An expectation value from energy bounds for a three-term power-law potential in three dimensions

(a) A particle in three dimensions has H = −∇² + V with V = r⁴/2 + 4r + 2/r² (ħ²/2m = 1). E₀ is its lowest energy. Enclose ⟨1/r²⟩₀, the average in the eigenstate of energy E₀.
(b) As in (a), with V = r⁴ + 4r + 2/r².
(c) As in (a), with V = 2r⁴ + 4r + 2/r².

Bounds are rounded outwards (lower ones down, upper ones up). Gaps and percentages come from the rounded numbers as printed.

(a) The ground state has no node, so work among radial states. Here ∇²ψ = ψ″ + 2ψ′/r, with weight r².

If H + λO ≥ e, then E₀ + λ⟨O⟩₀ ≥ e. With an upper bound on E₀, each sign of λ bounds ⟨O⟩₀ from one side. Here O = 1/r². The state ψ = r e^(−a²r²/2) has ⟨rⁿ⁺²⟩/⟨rⁿ⟩ = (n + 5)/(2a²) and ⟨r⟩ = 8/(3√π·a), and kinetic energy 7a²/6. So ⟨H⟩ = 7a²/6 + 35/(8a⁴) + 32/(3√π·a) + 4a²/3, which has a minimum near a = 1.37, and a = 11/8 gives E₀ ≤ 847/384 + 17920/14641 + 256/(33√π) + 121/48 < 10.328. That decimal is used below.

For real W(r), integrating ‖ψ′ + Wψ‖² by parts gives H = A†A + U, with A = d/dr + W and U = V + div W − W², where div W = W′ + 2W/r (it is enough to treat ψ that vanish near r = 0). As A†A ≥ 0, H ≥ inf U, and a number lies under U if the difference can be written with no negative term.

With λ = 1, V becomes r⁴/2 + 4r + 3/r². For W = 7r/4 − 51/(40r),
  div W = 21/4 − 51/(40r²) and W² = 49r²/16 − 357/80 + 2601/(1600r²)
  U = r⁴/2 − 49r²/16 + 4r + 777/80 + 159/(1600r²)
  r²(U − 56/5) = r⁶/2 − 49r⁴/16 + 4r³ − 119r²/80 + 159/1600 = (r − 6/5)²[(r − 1/2)²(r²/2 + 186r/125 + 133/500) + 53r³/250 + 389r²/2000] + 87r/12500 + 723/200000 ≥ 0
so H + O ≥ 56/5 = 11.2. Hence ⟨O⟩₀ ≥ (56/5 − 10.328) = 109/125 > 0.87.

With λ = −1/3, V becomes r⁴/2 + 4r + 5/(3r²). For W = 7r/4 − 17/(20r),
  div W = 21/4 − 17/(20r²) and W² = 49r²/16 − 119/40 + 289/(400r²)
  U = r⁴/2 − 49r²/16 + 4r + 329/40 + 113/(1200r²)
  r²(U − 1943/200) = r⁶/2 − 49r⁴/16 + 4r³ − 149r²/100 + 113/1200 = (r − 6/5)²[(r − 1/2)²(r²/2 + 181r/125 + 32/125) + 63r³/250 + 329r²/2000] + 3r/3125 + 301/150000 ≥ 0
so H − (1/3)O ≥ 1943/200 > 9.71. Hence ⟨O⟩₀ ≤ (1943/200 − 10.328)/(−1/3) = 1839/1000 < 1.84.

So 0.87 ≤ ⟨1/r²⟩₀ ≤ 1.84, a gap of 56% of the observable's standard deviation (1.74). Numerically (uncertified) ⟨1/r²⟩₀ ≈ 1.229. On the same scale the lower bound misses it by 21%, and the upper by 35%.

(b) The state ψ = r e^(−a²r²/2) has ⟨rⁿ⁺²⟩/⟨rⁿ⟩ = (n + 5)/(2a²) and ⟨r⟩ = 8/(3√π·a), and kinetic energy 7a²/6. So ⟨H⟩ = 7a²/6 + 35/(4a⁴) + 32/(3√π·a) + 4a²/3, which has a minimum near a = 1.49, and a = 3/2 gives E₀ ≤ 21/8 + 140/81 + 64/(9√π) + 3 < 11.366. That decimal is used below.

With λ = 1, V becomes r⁴ + 4r + 3/r². For W = 41r/12 − 5/2,
  div W = 41/4 − 5/r and W² = 1681r²/144 − 205r/12 + 25/4
  U = r⁴ − 1681r²/144 + 253r/12 + 4 − 5/r + 3/r²
  r²(U − 73/6) = r⁶ − 1681r⁴/144 + 253r³/12 − 49r²/6 − 5r + 3 = (r − 3/4)²[r(r − 3/2)²(r + 9/2) + (91/72)(r − 2)² + 55r/288 + 5/18] + r²/128 + 21r/512 ≥ 0
so H + O ≥ 73/6 > 12.16. Hence ⟨O⟩₀ ≥ (73/6 − 11.366) = 1201/1500 > 0.80.

With λ = −1/3, V becomes r⁴ + 4r + 5/(3r²). For W = 41r/20 − 7/(8r),
  div W = 123/20 − 7/(8r²) and W² = 1681r²/400 − 287/80 + 49/(64r²)
  U = r⁴ − 1681r²/400 + 4r + 779/80 + 5/(192r²)
  r²(U − 21/2) = r⁶ − 1681r⁴/400 + 4r³ − 61r²/80 + 5/192 = r(r − 11/10)²[(r − 1/5)²(r + 157/80) + 51r²/80 + 69r/400] + (4117/40000)(r − 1/2)² + 397r/50000 + 149/480000 ≥ 0
so H − (1/3)O ≥ 21/2 = 10.5. Hence ⟨O⟩₀ ≤ (21/2 − 11.366)/(−1/3) = 1299/500 < 2.60.

So 0.80 ≤ ⟨1/r²⟩₀ ≤ 2.60, a gap of 90% of the observable's standard deviation (2.01). Numerically (uncertified) ⟨1/r²⟩₀ ≈ 1.437. On the same scale the lower bound misses it by 32%, and the upper by 58%.

(c) The state ψ = r e^(−a²r²/2) has ⟨rⁿ⁺²⟩/⟨rⁿ⟩ = (n + 5)/(2a²) and ⟨r⟩ = 8/(3√π·a), and kinetic energy 7a²/6. So ⟨H⟩ = 7a²/6 + 35/(2a⁴) + 32/(3√π·a) + 4a²/3, which has a minimum near a = 1.64, and a = 5/3 gives E₀ ≤ 175/54 + 567/250 + 32/(5√π) + 100/27 < 12.824. That decimal is used below.

With λ = 1, V becomes 2r⁴ + 4r + 3/r². For W = 21r/5 − 14/5,
  div W = 63/5 − 28/(5r) and W² = 441r²/25 − 588r/25 + 196/25
  U = 2r⁴ − 441r²/25 + 688r/25 + 119/25 − 28/(5r) + 3/r²
  r²(U − 83/6) = 2r⁶ − 441r⁴/25 + 688r³/25 − 1361r²/150 − 28r/5 + 3 = (r − 2/3)²[(r − 4/3)²(2r² + 8r + 3383/1395) + (294/775)(r − 115/63)²] + (1/2)(r − 1)² + r/405 + 161/7290 ≥ 0
so H + O ≥ 83/6 > 13.83. Hence ⟨O⟩₀ ≥ (83/6 − 12.824) = 757/750 > 1.00.

With λ = −1, V becomes 2r⁴ + 4r + 1/r². For W = 16r²/25 + 9r/5 − 13/(25r),
  div W = 64r/25 + 27/5 − 13/(25r²) and W² = 256r⁴/625 + 288r³/125 + 81r²/25 − 416r/625 − 234/125 + 169/(625r²)
  U = 994r⁴/625 − 288r³/125 − 81r²/25 + 4516r/625 + 909/125 + 131/(625r²)
  r²(U − 107/10) = 994r⁶/625 − 288r⁵/125 − 81r⁴/25 + 4516r³/625 − 857r²/250 + 131/625 = (r − 1/2)²[r(r − 7/6)²(994r/625 + 1124/375) + (896/1875)(r − 9/8)² + 163r/3375 + 286/76875] + (64009/615000)(r − 188/253)² ≥ 0
so H − O ≥ 107/10 = 10.7. Hence ⟨O⟩₀ ≤ (107/10 − 12.824)/(−1) = 531/250 < 2.13.

So 1.00 ≤ ⟨1/r²⟩₀ ≤ 2.13, a gap of 48% of the observable's standard deviation (2.37). Numerically (uncertified) ⟨1/r²⟩₀ ≈ 1.713. On the same scale the lower bound misses it by 30%, and the upper by 18%.